14 spins with all-to-all anisotropic exchange: bounds from sums of squares

14 spins ½ in a fully symmetric state have ferromagnetic couplings along x and ferromagnetic ones along y, in a field (3, 0, 80). On the 15 states of S = 7, with [S_x, S_y] = iS_z,
H = −3 S_x² − 2 S_y² − 3 S_x − 80 S_z.
Bound the lowest eigenvalue E.

Bounds are rounded outwards (lower ones down, upper ones up). Gaps and percentages come from the printed numbers, unless stated otherwise.

A coherent state along the unit vector n has ⟨S_x²⟩ = 45.5 n_x² + 3.5, so ⟨H⟩ = −136.5 n_x² − 91 n_y² − 21 n_x − 560 n_z − 17.5. At n = (0.073, 0, √0.994671), E ≤ −578.266. At the unrounded minimum the curvatures of ⟨H⟩/S are 41.42 and 54.21, so harmonic fluctuations would lower its −578.2663 by (√54.21 − √41.42)²/4, to −578.4811 (uncertified). With m the projection on the unrounded best n, the states m = 6 and 5 lie 47.8 and 101 above m = 7, and |⟨7|H|5⟩| ≈ 4.69. Mixing m ≥ 5 gives E ≤ −578.4849 and m ≥ 3 gives E ≤ −578.4859.

Berezin–Lieb. H is an integral over coherent-state projectors, which resolve the identity, of a function found by S_x → 8 n_x and S_x² → 8·8.5 n_x² − 4. So E is at least that function's minimum on the sphere. The function is −204 n_x² − 136 n_y² − 24 n_x − 640 n_z + 20. Adding 321.64 (n² − 1) and completing squares, E ≥ 20 − 321.64 − 12²/117.64 − 320²/321.64 ≥ −621.233.

Real squares. Adding 5.36 times the Casimir S_x² + S_y² + S_z² = 56 gives H + 300.16 = 2.36 S_x² + 3.36 S_y² + 5.36 S_z² − 3 S_x − 80 S_z. Completing each square, E ≥ −300.16 − 1.5²/2.36 − 40²/5.36 ≥ −599.621. Equality would need the sharp values S_x ≈ 0.636, S_y = 0 and S_z ≈ 7.46, against ΔS_x ΔS_y ≥ |⟨S_z⟩|/2 ≈ 3.73.

Complex squares are positive too, and bring in the commutators:
A = 2.521 S_x + 2.962 iS_y − 1.266, A†A = 6.355441 S_x² + 8.773444 S_y² − 6.383172 S_x − 7.467202 S_z + 1.602756,
B = 5.521 S_z − 0.468 iS_y − 38.519, B†B = 0.219024 S_y² + 30.481441 S_z² − 2.583828 S_x − 425.326798 S_z + 1483.713361.
With 5.521 times the Casimir,
H + 309.176 = 2.521 S_x² + 3.521 S_y² + 5.521 S_z² − 3 S_x − 80 S_z = A†A/2.521 + B†B/5.521 + r S_y² − 1.266²/2.521 − 38.519²/5.521,
where r = 3.521 − 2.962²/2.521 − 0.468²/5.521 ≈ 0.0012 > 0. So E ≥ −309.176 − 1.266²/2.521 − 38.519²/5.521 ≥ −578.552.

Diagonalization gives E ≤ −578.485995, which is about 0.220 below the best coherent state's −578.2663. Gaps are shares of that 0.220. The ground state's unrounded moments give ⟨A†A/2.521⟩ ≈ 0.014, ⟨B†B/5.521⟩ ≈ 0.048 and ⟨r S_y²⟩ ≈ 0.0036. The harmonic estimate is too high by 2.2%. The best sums of squares of polynomials of degree d in the spin give these bounds, beside the (uncertified) moments of their dual solutions. Each row has its own certificate, which isn't printed, so d = 1 can beat the rounded squares above.
d | operators | E ≥ | gap | ⟨S_x²⟩ | ⟨S_y²⟩ | ⟨S_z²⟩ | ⟨S_x⟩ | ⟨S_z⟩ | time
1 | 4 | −578.548206 | 28% | 4.35 | 2.97 | 48.68 | 0.50 | 6.98 | 20 ms
2 | 9 | −578.485996 | 0.00045% | 4.21 | 3.08 | 48.71 | 0.50 | 6.98 | 60 ms
exact | – | −578.485996 | – | 4.21 | 3.08 | 48.71 | 0.50 | 6.98 | –

For other spins, with the linear terms multiplied by S/7, the energy, that scale and each method's gap are below. The row S = 7 uses the figures above, and the others unrounded ones.
S | E ≤ | scale | Berezin–Lieb | real squares | d = 1 | d = 2
7/2 | −149.021 | 0.0926 | 21847% | 10800% | 63% | ≤0.01%
7 | −578.485 | 0.220 | 19430% | 9607% | 28% | 0.00045%
14 | −2278.659 | 0.479 | 18334% | 9082% | 13% | ≤0.01%
28 | −9043.967 | 1.00 | 17786% | 8824% | 6.5% | ≤0.01%